Spin- and valley-polarized electrons in graphene's n = 2 Landau level at ν = 1/9 with Rytova–Keldysh repulsion: bounds in the thermodynamic limit

Spin- and valley-polarized electrons are restricted to graphene's n = 2 Landau level of the infinite plane, at filling ν = 1/9. In units of the magnetic length ℓ and e²/ℓ, the potential's Fourier transform is 2πf(q)/q with f = 1/(1 + 2 q), the level's form factor is F(q) exp(−q²/4) with F = 1 − (3/4) q² + (1/16) q⁴, and a uniform background cancels the q = 0 term. Bound e, the least energy per particle of a translation-invariant state.

Bounds are rounded outwards (lower ones down, upper ones up). Gaps come from the printed numbers.

A full level has the exchange energy −X, with X = ½∫ f F² exp(−q²/2) dq ≈ 0.196433 (rounded up), and uniform Hartree–Fock has e₀ = −νX ≈ −0.02183. Fourier components b_G of the local filling add Σ b_G² U(G)/(2ν), where U is the direct minus the exchange potential. These periodic states (the crystals are triangular), averaged over translations, bound e from above. Each shows its first shells with |b_G| > 0.002, with U at the unrounded G, and r collects the other shells and the rounding.
Stripes of wave number 0.9, G ≈ 0.90, 1.80, 2.70: e₀ + (9/2)·[2·0.109²·(−0.315) + 2·0.102²·(−0.309) + 2·0.092²·(−0.291) + r] ≤ −0.134, with r ≈ −0.0062.
Electron crystal, G ≈ 0.90, 1.56, 1.80: e₀ + (9/2)·[6·0.091²·(−0.315) + 6·0.061²·(−0.324) + 6·0.050²·(−0.309) + r] ≤ −0.16102, with r ≈ −0.0034115.
Two-electron bubbles, G ≈ 0.63, 1.10, 1.27: e₀ + (9/2)·[6·0.090²·(−0.093) + 6·0.057²·(−0.350) + 6·0.044²·(−0.347) + r] ≤ −0.114, with r ≈ −0.0053.
Three-electron bubbles, G ≈ 0.52, 0.90, 1.04: e₀ + (9/2)·[6·0.090²·0.152 + 6·0.057²·(−0.315) + 6·0.043²·(−0.345) + r] ≤ −0.057, with r ≈ −0.0053.

The pair projector on relative angular momentum m has the Fourier transform 4π L_m(q²) exp(−q²/2), with Laguerre's L_m. A positive-definite interaction costs at least its Hartree energy less its self-energy, which for that projector is ν − (−1)^m per particle. Pairs with even m don't occur, so their energies can be changed freely, and the others can be lowered. So add any pair energies w_m with w_m ≤ 0 for odd m and P(q) = f F² + 2q Σ w_m L_m(q²) ≥ 0 for q ≥ 0. Then e ≥ −X − (8/9) Σ_even w_m + (10/9) Σ_odd w_m.
With w₀, …, w₄ = −0.013, −0.005, −0.007, −0.007, 0, Σ w_m L_m(x) = −0.032 + 0.04 x − 0.028 x²/2! + 0.007 x³/3!, at x = q². An exact root count shows P ≥ 0, with local minima of 0.00085 at q ≈ 1.20 and 0.024 at q ≈ 2.63. So e ≥ −0.196433 + (−8/9)·(−0.02) + (10/9)·(−0.012) ≥ −0.19199.
With w₀, …, w₈ = −0.0736, −0.0448, −0.04, −0.0303, −0.0185, −0.0096, −0.0042, −0.0016, 0, Σ w_m L_m(x) = −0.2226 + 0.3741 x − 0.4345 x²/2! + 0.3403 x³/3! − 0.1855 x⁴/4! + 0.0684 x⁵/5! − 0.0154 x⁶/6! + 0.0016 x⁷/7!, at x = q². An exact root count shows P ≥ 0, with local minima of 4.5×10⁻⁵ at q ≈ 0.99, 0.00092 at q ≈ 1.98, 0.014 at q ≈ 3.06 and 1.0 at q ≈ 4.36. So e ≥ −0.196433 + (−8/9)·(−0.1363) + (10/9)·(−0.0863) ≥ −0.17117.

The table gives nearly the best such bound, with w_m to six places, as more m are used, so its rows are separate certificates that can beat the more coarsely rounded working above. It also describes the dual optimum (uncertified): the rings where P = 0, which carry all its structure factor, and its pairs per particle in each channel, which would be 2/9 without correlations.
m ≤ | e ≥ | gap | first rings, q | pairs, m = 1, 3, … | time
0 | −0.19644 | 25% | – | – | 40 ms
2 | −0.19644 | 25% | – | – | 0.1 s
4 | −0.19112 | 22% | 1.20, 2.67 | 0, 0 | 0.3 s
6 | −0.17716 | 12% | 1.06, 2.22, 3.60 | 0, 0, 0 | 0.3 s
8 | −0.17097 | 7.1% | 0.98, 1.97, 3.08 | 0, 0, 0, 0 | 0.3 s
12 | −0.16680 | 4.2% | 0.92, 1.73, 2.58 | 0, 0, 0, 0 | 0.3 s
20 | −0.16624 | 3.8% | 0.90, 1.66, 2.43 | 0, 0, 0, 0 | 0.7 s
32 | −0.16613 | 3.7% | 0.90, 1.64, 2.22 | 0, 0, 0, 0 | 1 s
So −0.16613 ≤ e ≤ −0.16102, with the lower bound from the row m ≤ 32, whose own certificate isn't printed. Gaps are shares of e₀ − (−0.16102) = 0.13919, and include the trial state's error.

Other fillings, with m ≤ 20:
ν | e ≥ | e ≤ | best state tried
1/6 | −0.18068 | −0.17140 | electron crystal
1/4 | −0.18799 | −0.17363 | electron crystal
1/3 | −0.19102 | −0.17700 | two-electron bubbles
2/5 | −0.19278 | −0.17854 | two-electron bubbles
1/2 | −0.19522 | −0.17940 | three-electron bubbles